A one-dimensional cluster ABC with contact forces

The real line holds one particle A of mass 1, one particle B of mass 1 and one particle C of mass 3. H = Σpᵢ²/2mᵢ + Σgᵢⱼδ(xᵢ − xⱼ) over three pairs (ħ = 1), where g(AB) = −1, g(AC) = −3 and g(BC) = −2. Is ABC stable, and where is the bottom E of its spectrum?

Decimal bounds, including those on the margin of stability, are rounded outwards (lower ones down, upper ones up). Percentages come from the printed bounds.

A pair of reduced mass μ has the cusp exp(−κ|x|), with κ = −μg: κ(AB) = 1 × 1/2 = 1/2, κ(AC) = 3 × 3/4 = 9/4 and κ(BC) = 2 × 3/4 = 3/2. So AB is bound at −½ × 1/2 × 1 = −1/4, AC is bound at −½ × 9/4 × 3 = −27/8 and BC is bound at −½ × 3/2 × 2 = −3/2.

Hall–Post: the internal kinetic energy is the sum of the pairs' relative ones with weights (mᵢ + mⱼ)/5, and each weight divides that pair's energy. That gives E ≥ −(1/4)/(2/5) − (27/8)/(4/5) − (3/2)/(4/5) = −215/32 ≥ −6.7188.

Barta: E is at least the least Hψ/ψ of any positive ψ. The product ψ of the three cusps cancels every δ, and decays in each gap at the rate a = Σκ of the pairs spanning it. With vᵢ = −∂ᵢ ln ψ/mᵢ, the three orderings up to reflection have
ordering | a | v | Hψ/ψ = −Σ½mv² | probability
ABC | 11/4, 15/4 | −11/4, −1, 5/4 | −121/32 − 1/2 − 75/32 = −53/8 | 4/17
ACB | 11/4, 2 | −11/4, 1/4, 2 | −121/32 − 3/32 − 2 = −47/8 | 15/34
BAC | 2, 15/4 | −2, −7/4, 5/4 | −2 − 49/32 − 75/32 = −47/8 | 11/34
The least value, in ABC, proves E ≥ −53/8 = −6.6250. The probabilities go as 1/Πa, and averaging gives E ≤ −823/136 ≤ −6.0514.

The v need not be a gradient. Squaring ∂ᵢ + mᵢvᵢ proves E ≥ −max Σ½mv² whenever the separation speeds of two neighbours, before and after their exchange, add up to at least −2g: 2 for AB, 6 for AC and 4 for BC. The optimum rounds to this, with v reversed and negated in mirror images.
ordering | v | Σ½mv²
ABC | −2.62, −0.97, 1.2 | 6.06265
ACB | −2.77, 0.23, 2.06 | 6.0376
BAC | −2.08, −1.73, 1.27 | 6.079
In ACB, for instance, AC has 3 + 3 = 6 with CAB and CB has 1.83 + 2.17 = 4 with ABC. Hence E ≥ −6.079.

For an upper bound, let the rate in a gap depend freely on the two groups that it separates: a = 2.7 for A–BC, 2 for B–AC and 3.7 for C–AB.
ordering | probability | v | Σ½mv² | contacts Σga
ABC | 0.2381 | −2.7, −1, 37/30 | 6.427 | −2.7 − 7.4 = −10.1
ACB | 0.4405 | −2.7, 7/30, 2 | 5.727 | −8.1 − 4 = −12.1
BAC | 0.3214 | −2, −1.7, 37/30 | 5.727 | −2 − 11.1 = −13.1
The unrounded entries give E ≤ −6.0519, and sums of 3, 8 and 24 such functions give −6.0536, −6.0543 and −6.0547 (0.51 s).

Against E ≤ −6.0547, relative gaps are 11% for Hall–Post, 9.4% for Barta and 0.038% for the unrounded v, whose bound is −6.0570 (9 ms). Uncertified, the optimum's multipliers (and the trial state) give probability 0.434 (0.437) to ACB, 0.316 (0.319) to BAC and 0.250 (0.244) to ABC, while ⟨δ⟩ is 1.31 (1.31) for AB, 2.40 (2.40) for AC and 1.80 (1.80) for BC.

Thresholds are −27/8 for B + AC, −3/2 for A + BC and −1/4 for C + AB. So ABC is stable, by at least 2.6797 and at most 2.6820, against B + AC.